Four strictly correlated electrons in a dot of 12 squares

In the continuous plane, the density ρ is constant on unit squares, listed with their lowest corners: A (0,0) 0.1, B (1,0) 0.2, C (2,0) 0.4, D (3,0) 0.8, E (0,1) 0.1, F (1,1) 0.2, G (2,1) 0.4, H (3,1) 0.9, J (0,2) 0.1, K (1,2) 0.2, L (2,2) 0.3, M (3,2) 0.3. Pairs at distance d repel with w = 1/d. V is the least mean repulsion of any plan, a joint distribution of the 4 positions with density ρ.

Bounds on V are rounded outwards (lower ones down, upper ones up). Gaps come from the printed numbers.

With ∫rρ = (10.8, 5.4) and ∫r²ρ ≈ 43.067, the mean d² of a pair is at most (2/3)(43.067 − 145.8/4) ≈ 4.411, which would need a fixed centre of mass. As w is falling and convex in d², V ≥ 2.856.

A plan on cell centres becomes a continuous one, with the same distances, when all particles slide together across their cells. This one gives V ≤ 3.783:
probability | cells | d² | repulsion, rounded
0.1 | ADGM | 9, 5, 13, 2, 4, 2 | 0.3333 + 0.4472 + 0.2774 + 0.7071 + 0.5000 + 0.7071 = 2.9721
0.2 | BDHL | 4, 5, 5, 1, 5, 2 | 0.5000 + 0.4472 + 0.4472 + 1.0000 + 0.4472 + 0.7071 = 3.5487
0.1 | CDHK | 1, 2, 5, 1, 8, 5 | 1.0000 + 0.7071 + 0.4472 + 1.0000 + 0.3536 + 0.4472 = 3.9551
0.1 | CDHL | 1, 2, 4, 1, 5, 2 | 1.0000 + 0.7071 + 0.5000 + 1.0000 + 0.4472 + 0.7071 = 4.3614
0.2 | CFHM | 2, 2, 5, 4, 5, 1 | 0.7071 + 0.7071 + 0.4472 + 0.5000 + 0.4472 + 1.0000 = 3.8086
0.1 | DEGH | 10, 2, 1, 4, 9, 1 | 0.3162 + 0.7071 + 1.0000 + 0.5000 + 0.3333 + 1.0000 = 3.8566
0.1 | DGHJ | 2, 1, 13, 1, 5, 10 | 0.7071 + 1.0000 + 0.2774 + 1.0000 + 0.4472 + 0.3162 = 3.7479
0.1 | DGHK | 2, 1, 8, 1, 2, 5 | 0.7071 + 1.0000 + 0.3536 + 1.0000 + 0.7071 + 0.4472 = 4.2150

For a lower bound, take any plan and round each coordinate up or down at random, independently and without bias, to a mesh of spacing h. That adds a variance of h²/6 on average, so if w″ ≤ κ the repulsion rises by at most κh²/6 for each pair and axis, or 2κh² in all. Lowering 1/d to (3c² − d²)/(2c³) for d < c makes κ = 2/c³. Whatever the plan, each cell's weight goes equally to its corners, giving node occupations m. So for any potential u on the nodes, the rounded plan costs at least the mesh bound, Σmu + min(repulsion − Σu), minimized over all their configurations. For h = 1 and c = 2.1, with an optimal u rounded:
y = 0, x = 0, 1, 2, 3, 4: m = 0.025, 0.075, 0.15, 0.3, 0.2; u = 0.025, 0.268, 0.575, 0.693, 0.514
y = 1, x = 0, 1, 2, 3, 4: m = 0.05, 0.15, 0.3, 0.625, 0.425; u = 0.1, 0.438, 0.837, 0.974, 0.775
y = 2, x = 0, 1, 2, 3, 4: m = 0.05, 0.15, 0.275, 0.475, 0.3; u = 0.088, 0.423, 0.797, 0.91, 0.71
y = 3, x = 0, 1, 2, 3, 4: m = 0.025, 0.075, 0.125, 0.15, 0.075; u = 0, 0.233, 0.475, 0.555, 0.4
Rounded down, Σmu is 2.7999 and the minimum is 0.0466, with particles at (3, 0), (0, 1), (3, 2) and (3, 2).

Finer meshes, with upper bounds from sliding plans across cells of side h (the best of which stands for V in gap/V), give
h | nodes | c | mesh bound | 2κh², rounded up | V ≥ | V ≤ | gap/V | time
1 | 20 | 2.1 | 2.846 | 0.432 | 2.414 | 3.783 | 40% | 0.04 s
1/2 | 63 | 1.6 | 3.208 | 0.245 | 2.963 | 3.490 | 15% | 0.7 s
1/3 | 130 | 1.5 | 3.278 | 0.132 | 3.146 | 3.448 | 8.8% | 10 s

Averages over the finest plan (uncertified):
one electron in | the others' centre | nearest neighbour
A, around (0.5, 0.5) | (3.1, 1.4) | 2.3
B, around (1.5, 0.5) | (3.1, 1.5) | 1.8
C, around (2.5, 0.5) | (2.7, 1.7) | 1.3
D, around (3.5, 0.5) | (2.4, 1.6) | 1.2
E, around (0.5, 1.5) | (3.2, 1.3) | 2.3
F, around (1.5, 1.5) | (3.3, 1.3) | 1.7
G, around (2.5, 1.5) | (2.7, 1.3) | 1.3
H, around (3.5, 1.5) | (2.4, 1.3) | 1.2
J, around (0.5, 2.5) | (3.1, 1.2) | 2.4
K, around (1.5, 2.5) | (3.1, 1.0) | 1.9
L, around (2.5, 2.5) | (2.8, 0.9) | 1.5
M, around (3.5, 2.5) | (2.6, 1.0) | 1.4